A spin-1 Coulomb problem with Rashba coupling, in a Zeeman field

In effective atomic units, H = ½p² + (S_xp_y − S_yp_x) − S_z − 1/r, with spin-1 matrices S. Enclose E, the lowest level with J_z = L_z + S_z = 0 and odd parity in z, in the 3D continuum.

Bounds, including intermediate ones, are rounded outwards (lower ones down, upper ones up). Gaps and percentages come from the printed numbers.

Without the attraction, H₀ has the lowest band ½p² − √(p_y² + p_x² + 1²). At its minimum the spin lies along the field, and the energy is E₀ = −1.

Absorbing the coupling into a matrix gauge field costs at most (1 + 1)/2, so the diamagnetic inequality in z > 0 gives E ≥ −0.125 − 1 − 1 = −2.125. Giving 0.19p² to the attraction puts its lowest level in this sector, n = 2, at −0.125/0.38. Then the band of H₀ − 0.19p² starts at −1²/1.24 − 0.62·1²/2 ≥ −1.1165. Together, E ≥ −1.4455. From above, the trial function r e^(−λr) with nℓ, m, spin = 2p, 0, 0 has ⟨H⟩ = 0.5λ² − 0.5λ, and λ = 0.5 gives E ≤ −0.125.

To prove E ≥ ε, show that H − ε has no negative eigenvalue. For a share t of the kinetic energy, write H − ε = [t(p² + λ²)/2 − 1/r] + W. The bracket is diagonal in the Sturmians, which are Coulomb functions with the common exponent λ and ⟨1/r⟩ = 1. Its entries are tλn − 1, with n = radial nodes + ℓ + 1, so only the first few are negative. If W ≥ 0, then W ≥ WP(PWP)⁻¹PW for any projector P (Aronszajn), and with P on a few Sturmians that leaves a finite matrix. For one function φ, with w = ⟨s, Wφ⟩ on each Sturmian s, the determinant changes sign, so that one negative eigenvalue is lifted, if ⟨φ, Wφ⟩ + Σw²/(tλn − 1) < 0. Sturmians left out of a table have w = 0.

Take t = 0.34, λ = 1.1 and ε = −1.3. Then the band of H₀ − 0.17p² starts at −1²/1.32 − 0.66·1²/2 ≥ −1.08758. That is at least ε + tλ²/2 = −1.0943, so W ≥ 0. For the single Sturmian φ with nℓ, m, spin = 2p, 0, 0, which S_z annihilates,
  Wφ = [1.452/r + 0.695 + (S_xp_y − S_yp_x)]φ.
The table has each operator's element between s and φ at λ = 1. By scaling, w is their sum with the weights 0.695/1.1 ≈ 0.63182 and 1, plus 1.452 for s = φ.
s (nℓ, m, spin) | overlap | S_xp_y − S_yp_x | w | tλn − 1 | w²/(tλn − 1)
2p, 0, 0 | 2 | 0 | 2.716 | −0.252 | −29.27
3p, 0, 0 | −1 | 0 | −0.6318 | 0.122 | 3.272
3d, 1, −1 | 0 | −1 | −1.000 | 0.122 | 8.197
3d, −1, +1 | 0 | −1 | −1.000 | 0.122 | 8.197
The last column and ⟨φ, Wφ⟩ = 2.716 add up to −6.9 < 0. That lifts the bracket's only negative entry, so E ≥ −1.3.

Now P takes all Sturmians with n ≤ N. The upper bound is Rayleigh–Ritz's in the same shells, with its own λ, and both are checked in interval arithmetic.
N | functions | λ | t | lower | upper | gap/binding | seconds, given λ
2 | 1 | 1.1 | 0.34 | −1.30 | −0.1 | 8.3 | 0.009
3 | 4 | 1.1 | 0.29 | −1.235 | −1.094 | 0.97 | 0.009
4 | 8 | 1.1 | 0.24 | −1.184 | −1.123 | 0.42 | 0.009
6 | 21 | 0.8 | 0.287 | −1.1504 | −1.1417 | 0.060 | 0.01
8 | 40 | 1 | 0.225 | −1.14535 | −1.14459 | 0.0052 | 0.02
11 | 80 | 1 | 0.224 | −1.1449126 | −1.1448958 | 1.2e-4 | 0.02
15 | 154 | 1 | 0.22 | −1.144903723 | −1.144903640 | 5.7e-7 | 0.03
The binding energy obeys 0.144903640 ≤ E₀ − E ≤ 0.144903723, and relative gaps use its lower end. The earlier lower bounds fall short of the best upper one by 676% (diamagnetic inequality), 207% (shared kinetic energy) and 107% (one-function projection).

Perturbation theory from −1/8 adds −1 (ℓ = 2) at second order. Its total, −1.1250, is above the best upper bound by 14% of the binding energy.

Keeping only the lowest angular momenta, at N = 11 and the same λ, with t searched afresh:
max ℓ | its weight in ψ at N = 15 (uncertified) | lower | upper
1 | 0.0810 | −1.30 | −0.1
2 | 0.7091 | −1.238 | −1.095
3 | 0.0643 | −1.183 | −1.123
4 | 0.1197 | −1.163 | −1.1374
5 | 0.0108 | −1.1497 | −1.1420

The best Ritz function's moments (uncertified), with the first trial's in brackets, are ⟨1/r⟩ ≈ 0.255 (0.250), ⟨r⟩ ≈ 4.69 (5.00), ⟨S_xp_y − S_yp_x⟩ ≈ −0.385 (0) and ⟨S_z⟩ ≈ 0.825 (0).

Other levels, bounded the same way:
sector | level | lower | upper | level − E ≥ | ≤
J_z = 1, even in z | 1 | −1.73469 | −1.73468 | −0.58979 | −0.58977
J_z = 0, even in z | 1 | −1.48164 | −1.48162 | −0.33674 | −0.33671
J_z = 2, even in z | 1 | −1.29717 | −1.29714 | −0.15227 | −0.15223

Varying the Zeeman field:
Zeeman field | E₀ | binding at least | at most
0 | −0.5 | 0.19458 | 0.19460
0.5 | −0.625 | 0.18776 | 0.18778
1 | −1 | 0.14490 | 0.14491
2 | −2 | 0.08065 | 0.08066
4 | −4 | 0.06529 | 0.06530